CH₃ torsion in dichloro(methyl)silane: the A–E splitting

The CH₃ group of dichloro(methyl)silane (SMILES C[SiH](Cl)Cl) turns about its C–Si bond. In cm⁻¹, on 2π-periodic functions,

H = −5.3 d²/dφ² + V, V = 627(1 − cos 3φ)/2 + 2(1 − cos 6φ)/2.

V was fitted to MP2/def2-TZVP energies along a relaxed scan, and F = 5.3 comes from the reduced moment of inertia; the rounded numbers define H.

H mixes the waves exp(imφ) only within a class of m modulo 3. Let E_A and E_E be the lowest levels for m ≡ 0 and m ≡ 1, and bound δ = E_E − E_A. All claims are about this model, not about experiment.

Bounds, including derived ones, are rounded outwards (lower ones down, upper ones up). Widths, ratios and the difference of two Ritz values come from the printed numbers.

With c = cos 3φ, V = 315.5 − 313.5c − 2c² ≥ 0. The positive function exp(bc) has local energy Hψ/ψ = V + 47.7(bc − b²(1 − c²)). At b = 1.7 that is 177.647 − 232.41c + 135.853c², least at c = 0.855, so by Barta's inequality both levels are at least 78.24.

In plane waves the diagonal is 5.3m² + 314.5, and m is coupled to m ± 3 by −156.75 and to m ± 6 by −0.5. For E_E keep the 5 waves m = −5, −2, 1, 4, 7, whose diagonal entries are 447, 335.7, 319.8, 399.3, 574.2. The lowest eigenvector of this block is about (0.252, 0.576, 0.657, 0.396, 0.128), and gives E_E ≤ 87.75.

Since V ≥ 0 and E_E ≤ 87.8, on the omitted waves H − E_E is at least the diagonal matrix 5.3m² − 87.8, which is 251.4 at m = −8, 442.2 at m = 10, 553.5 at m = −11 and 807.9 at m = 13, and larger beyond. Eliminating them (a Schur complement) therefore takes at most Σₘ H_am H_mb/(5.3m² − 87.8) from the block, as a matrix in a and b. The corners lose 156.75²/251.4 + 0.5²/553.5 = 97.735 at m = −5 and 156.75²/442.2 + 0.5²/807.9 = 55.565 at m = 7; the off-diagonal entries beside them lose 0.312 and 0.177, and the diagonal loses 0.000994 at m = −2 and 0.000565 at m = 4. With 78.21 subtracted from its diagonal, the lowered block has the positive pivots 271.1, 166.5, 93.45, 56.59, 0.56. So E_E ≥ 78.21.

Keeping more waves of least |m| in each class gives:

waves | E_A | E_E | δ | width/final δ | time
1 | ≤ 314.5 | ≤ 319.9 | no bound | – | 2 ms
3 | [−88, 116] | [−1460, 119] | [−1576, 207] | 2400000 | 8 ms
5 | [80.88, 86.74] | [78.21, 87.75] | [−9, 7] | 22000 | 20 ms
7 | [83.76, 83.95] | [83.69, 84.04] | [−0.26, 0.28] | 740 | 30 ms
9 | [83.8169, 83.8200] | [83.8167, 83.8235] | [−0.0033, 0.0066] | 14 | 50 ms
11 | [83.817643, 83.817670] | [83.818365, 83.818437] | [0.000695, 0.000794] | 0.14 | 70 ms
13 | [83.81764740, 83.81764754] | [83.81837782, 83.81837826] | [0.00073028, 0.00073086] | 0.00079 | 90 ms
15 | [83.8176474171, 83.8176474177] | [83.8183778827, 83.8183778844] | [0.0007304650, 0.0007304673] | 3.1×10⁻⁶ | 100 ms

With 1 wave the omitted floor, 47.7 at |m| = 3, is not above the rounded upper bound 314.5, so E_A has no Schur bound. Barta's bound misses E_A by 5.6, or 7700 times δ, and the Schur bound overtakes it with 5 waves. The two levels' brackets separate with 11 waves. The difference of two Ritz values is no bound: with 9 waves it is 0.0035. For dichloro(methyl)silane the splitting is 21.898 to 21.899 MHz, 0.000138 of the free rotor's value 5.3 cm⁻¹.

Changing one thing at a time:

change | waves | E_A | δ | lower end/0.0007304650
CD₃ (F = 2.69) | 19 | [60.387, 60.388] | [1.782×10⁻⁶, 1.783×10⁻⁶] | 0.00244
CT₃ (F = 1.82) | 23 | [49.910, 49.911] | [2.000×10⁻⁸, 2.001×10⁻⁸] | 2.74×10⁻⁵
cos 6φ term dropped | 15 | [83.372, 83.373] | [0.000743408, 0.000743410] | 1.02
coefficient 627 lowered to 530 | 13 | [76.865, 76.866] | [0.002058, 0.002059] | 2.82
coefficient 627 raised to 720 | 15 | [89.994, 89.995] | [0.0002883, 0.0002884] | 0.395

Without the term in cos 6φ H is Mathieu's operator with q = 627/47.7 ≈ 13.1447. The deep-well formula 286.2·√(2/π)·q^(3/4)·exp(−4√q) gives 0.0007933, which is 1.07 times the certified 0.000743408.

Gaps and ratios use the printed bounds unless stated. Intermediate decimals and uncertified values are each rounded from full precision. The final splitting is the row with 15 waves.